Diffusion coefficient of Metropolis Kawasaki dynamics of a lattice gas with nearest-neighbour attraction

Each site of an infinite chain is empty (0) or holds a particle (1). Strings of adjacent sites change at these rates:
0100 ⇌ 0010: 1 both ways
0101 ⇌ 0011: 1 forward, 1/25 back
1100 ⇌ 1010: 1/25 forward, 1 back
1101 ⇌ 1011: 1 both ways
The equilibrium is a Markov chain along the line, in which 1 follows 0 with probability 1/6 and 0 follows 1 with probability 1/6. Particles are conserved, so there is no gap: if nothing else is conserved, hydrodynamics predicts that a wave of small wave number k relaxes at the rate Dk². Bound the Green–Kubo coefficient D.

Bounds are rounded outwards (lower ones down, upper ones up). Percentages come from the printed bounds, and the one after “at least” is rounded down.

The density is 1/2, and the particle number's variance per site is χ = (1/4)(5/3)/(1/3) = 5/4. By the Varadhan–Spohn formula, Dχ is the infimum of ΣPc(d + δG)². The sum is over the forward moves, of probability P, rate c and particle displacement d, and δG is the change in any weighted count G of local patterns. G = 0 gives Dχ ≤ (5/432) + (1/432) + (25/432)(1/25) + (5/432) = 1/36, so D ≤ 1/45.

Upper bounds. Let N count a pattern, with * for any site. Scaling one count optimally removes b²/A, where b = ΣPc·d·δG and A = ΣPc·δG². For G = N(1*11) − N(11*1), the flux Pc, in units of 1/279936, splits by (d, δG) as (1, −1): 961, (1, 0): 5115, (1, 1): 1575, (1, 2): 125. The distinct gains from a pattern of up to 4 sites that contains no 0, alone or less its mirror image:
G | b | A | D ≤
N(1*11) | 1/648 | 517/69984 | 0.02197
N(1*11) − N(11*1) | 1/324 | 253/23328 | 0.02152

Lower bounds. Take other reversible rates a, of either sign, on the same moves, such that forward minus backward rates in a window equal h(window less its last site) − h(window less its first). Then ΣPa·δG = 0 for every G, and Cauchy–Schwarz gives Dχ ≥ (ΣPad)²/Σ(Pa²/c).
With each rule padded to 4 sites, take a = 13 for 0100→0010, 25 for 0101→0011, 1 for 1100→1010, 13 for 1101→1011. Then h = 13[*1*] − 12[*11] − 12[1*1] − 12[11*] + 24[111], where brackets test a pattern. So Dχ ≥ (5/12)²/(245/36), and D ≥ 1/49.
With each rule padded to 6 sites, take a = 30 for 001000→000100, 29 for 001001→000101, 29 for 101000→100100, 28 for 101001→100101, 25 for 001010→000110, 50 for 001011→000111, 25 for 101011→100111, 1 for 011000→010100, 2 for 111000→110100, 1 for 111001→110101, 22 for 011010→010110, 23 for 011011→010111, 23 for 111010→110110, 24 for 111011→110111, and otherwise 0. Then h = 30[**1**] − [**1*1] − 29[**11*] + 2[**111] + [*1**1] + 4[*1*1*] − 26[*1*11] − 29[*11**] + 26[*111*] + 24[*1111] + [1**1*] − [1*1**] − 24[1*1*1] + 24[1*111] − 26[11*1*] + 24[11*11] + 2[111**] + 24[111*1] + 24[1111*] − 48[11111]. So Dχ ≥ (175/216)²/(16535/648), and D ≥ 0.02057.

Optimizing over all patterns, or all such rates, within a window:
sites | independent choices of a | D ≥ | D ≤ | seconds
2 | – | – | 0.02223 | <0.01
3 | – | – | 0.02223 | <0.01
4 | 2 | 0.02040 | 0.02152 | <0.01
5 | – | – | 0.02133 | 0.01
6 | 4 | 0.02083 | 0.02124 | 0.1
7 | – | – | 0.02121 | 0.1
8 | 10 | 0.02099 | 0.02119 | 0.7
10 | 32 | 0.02106 | – | 1

So 0.02106 ≤ D ≤ 0.02119, a width of 0.61% of the upper bound. The uncorrelated estimate G = 0 is too high by at least 4.8%.